Bounds on the magnetization curve of the spin-1/2 Heisenberg antiferromagnet on a bond-depleted simple cubic lattice, J = (1, 1, 1/2)

Spins 1/2 sit on an infinite simple cubic lattice with 4/9 of its bonds removed. Its 3D cell has three sites (A1, A2, B), and A1(1,0,0) is A1 shifted by (1,0,0) cells. Each cell's five bonds form three symmetry classes:
class 1, J₁ = 1: A1–A1(1,0,0), A2–A2(0,1,0) (making chains)
class 2, J₂ = 1: A1–B(0,0,1), A2–B (making three-site paths)
class 3, J₃ = 1/2: A1–A2 (making dimers)
H = Σ J Sᵢ·Sⱼ − h Σ Sᶻᵢ counts each bond once, with ħ = 1. Bound the ground-state energy per site e at every h ≥ 0, and the field h* at which all spins become polarized.

Decimal bounds and ranges are rounded outwards (lower ends down, upper ends up). Gaps come from the rounded bounds.

Let c₁, c₂, c₃ be the mean of ⟨S·S⟩ over each class, and m that of ⟨Sᶻ⟩, which by site letter is m = (2/3)m(A) + (1/3)m(B). Then e = (2/3)c₁ + (2/3)c₂ + (1/6)c₃ − hm. A piece with total spin T has Tᶻ ≤ T, so any rising line under its levels, plotted against T, is an operator inequality in Tᶻ. Averaged over the piece's symmetry copies, it holds for these means in any state. S₁, S₂, … are a piece's spins as listed, and a sum of spins shares its letter with its quantum number.

The bond A1–A1(1,0,0) has levels −3/4, 1/4 at T = 0, 1, so c₁ ≥ max[−3/4, 2m(A) − 3/4].
The bond A1–B(0,0,1) likewise gives c₂ ≥ max[−3/4, m(A) + m(B) − 3/4].
The bond A1–A2 likewise gives c₃ ≥ max[−3/4, 2m(A) − 3/4].
(a) On the four-arm star {A1, A2, A1(1,0,0), A1(−1,0,0), B(0,0,1)}, K = S₂+S₃+S₄+S₅ and T = S₁+K give S₁·K = (1/2)T(T+1) − (1/2)K(K+1) − 3/8. Its lowest level for each T is −1, −3/2, 1 at T = 1/2, 3/2, 5/2, and Tᶻ averages to 4m(A) + m(B). So
  2c₁ + c₂ + c₃ ≥ max[−3/2, 10m(A) + (5/2)m(B) − 21/4].
(b) On the three-arm star {A1, A1(1,0,0), A1(−1,0,0), B(0,0,1)}, K = S₂+S₃+S₄ and T = S₁+K give S₁·K = (1/2)T(T+1) − (1/2)K(K+1) − 3/8. Its lowest level for each T is −3/4, −5/4, 3/4 at T = 0, 1, 2, and Tᶻ averages to 3m(A) + m(B). So
  2c₁ + c₂ ≥ max[−5/4, 6m(A) + 2m(B) − 13/4].
(c) On the two-arm star {B, A2, A1(0,0,−1)}, K = S₂+S₃ and T = S₁+K give S₁·K = (1/2)T(T+1) − (1/2)K(K+1) − 3/8. Its lowest level for each T is −1, 1/2 at T = 1/2, 3/2, and Tᶻ averages to 2m(A) + m(B). So
  2c₂ ≥ max[−1, 3m(A) + (3/2)m(B) − 7/4].

Minimizing e under these, with c₁ ≤ 1/4, c₂ ≤ 1/4, c₃ ≤ 1/4, |m(A)| ≤ 1/2 and |m(B)| ≤ 1/2, gives a broken line:
h | optimal c₁, c₂, c₃ | optimal m(A), m(B) | e ≥
0 to 4/3 | −3/8, −1/2, −1/4 | 3/16, 1/16 | −5/8 − (7/48)h
4/3 to 7/4 | −11/20, −3/20, −1/4 | 1/10, 1/2 | −61/120 − (7/30)h
7/4 to 7/2 | −13/28, −3/28, −13/28 | 1/7, 1/2 | −11/24 − (11/42)h
above 7/2 | 1/4, 1/4, 1/4 | 1/2, 1/2 | 3/8 − (1/2)h
As e is concave in h, and its slope is at least −1/2, only the corners need proof, each by a positive combination of the inequalities:
  h = 0: e = (1/6)(2c₁ + c₂ + c₃) + (1/6)(2c₁ + c₂) + (1/3)c₂ ≥ −1/4 − 5/24 − 1/6 = −5/8
  h = 4/3: e = (2/9)(c₁ − 2m(A)) + (4/9)(c₂ − m(A) − m(B)) + (1/6)(2c₁ + c₂ + c₃) + (1/18)(2c₁ + c₂) ≥ −1/6 − 1/3 − 1/4 − 5/72 = −59/72
  h = 7/4: e = (1/12)(−m(B)) + (1/3)(c₁ − 2m(A)) + (1/2)(c₂ − m(A) − m(B)) + (1/6)(2c₁ + c₂ + c₃) ≥ −1/24 − 1/4 − 3/8 − 1/4 = −11/12
  h = 7/2: e = (1/2)(−m(B)) + (2/3)(c₁ − 2m(A)) + (2/3)(c₂ − m(A) − m(B)) + (1/6)(c₃ − 2m(A)) ≥ −1/4 − 1/2 − 1/2 − 1/8 = −11/8

Trial states give upper bounds. In the cone state the spins have azimuth 0° at A1, 180° at A2, 0° at B, advancing by 180°, 180° and 180° per cell along the axes, and one polar angle θ. So e ≤ −(3/8) sin²θ + (3/8) cos²θ − (1/2)h cos θ, which is least at cos θ = (1/3)h, up to 1.
State 1 has all spins up: c₁ = 1/4, c₂ = 1/4, c₃ = 1/4 and m = 1/2, so e ≤ 3/8 − (1/2)h.

The pieces are added one at a time below. Gaps are relative to 0.375, the size of the trial energy at h = 0. The last column is what the inequalities allow once e is at most the trial energy, before that is rounded.
h | e ≥ from bonds | with (a) | with (b) | with (c) | e ≤ | gap | m over its saturated value
0 | −1.125 | −0.792 | −0.709 | −0.625 | −0.375 (cone) | 67% | ≤ 0.58
0.5 | −1.125 | −0.813 | −0.750 | −0.698 | −0.395 (cone) | 81% | ≤ 0.66
1 | −1.125 | −0.834 | −0.792 | −0.771 | −0.458 (cone) | 83% | ≤ 0.74
1.5 | −1.125 | −0.875 | −0.859 | −0.859 | −0.562 (cone) | 79% | ≤ 0.82
2 | −1.125 | −0.983 | −0.983 | −0.983 | −0.708 (cone) | 73% | 0.08 to 0.89
2.5 | −1.209 | −1.114 | −1.114 | −1.114 | −0.895 (cone) | 58% | 0.21 to 0.96
3 | −1.292 | −1.245 | −1.245 | −1.245 | −1.125 (state 1) | 32% | 0.36 to 1.00

Above h = 7/2 the lower bound equals the polarized state's energy, so h* ≤ 7/2. The cone is lower than that state up to h = 3. Small tilts εu, with u = −2, 2, −1 on A1, A2, B and reversed with each step along the first, second or third axis, do better. As Σ(uᵢ − uⱼ)² is 32, 18 and 16 by class, they change a cell's energy by ε²/2 times hΣSᵢuᵢ² − ΣJSᵢSⱼ(uᵢ − uⱼ)² = (9/2)h − 29/2, which is negative for h < 29/9. So 3.222 ≤ h* ≤ 3.500.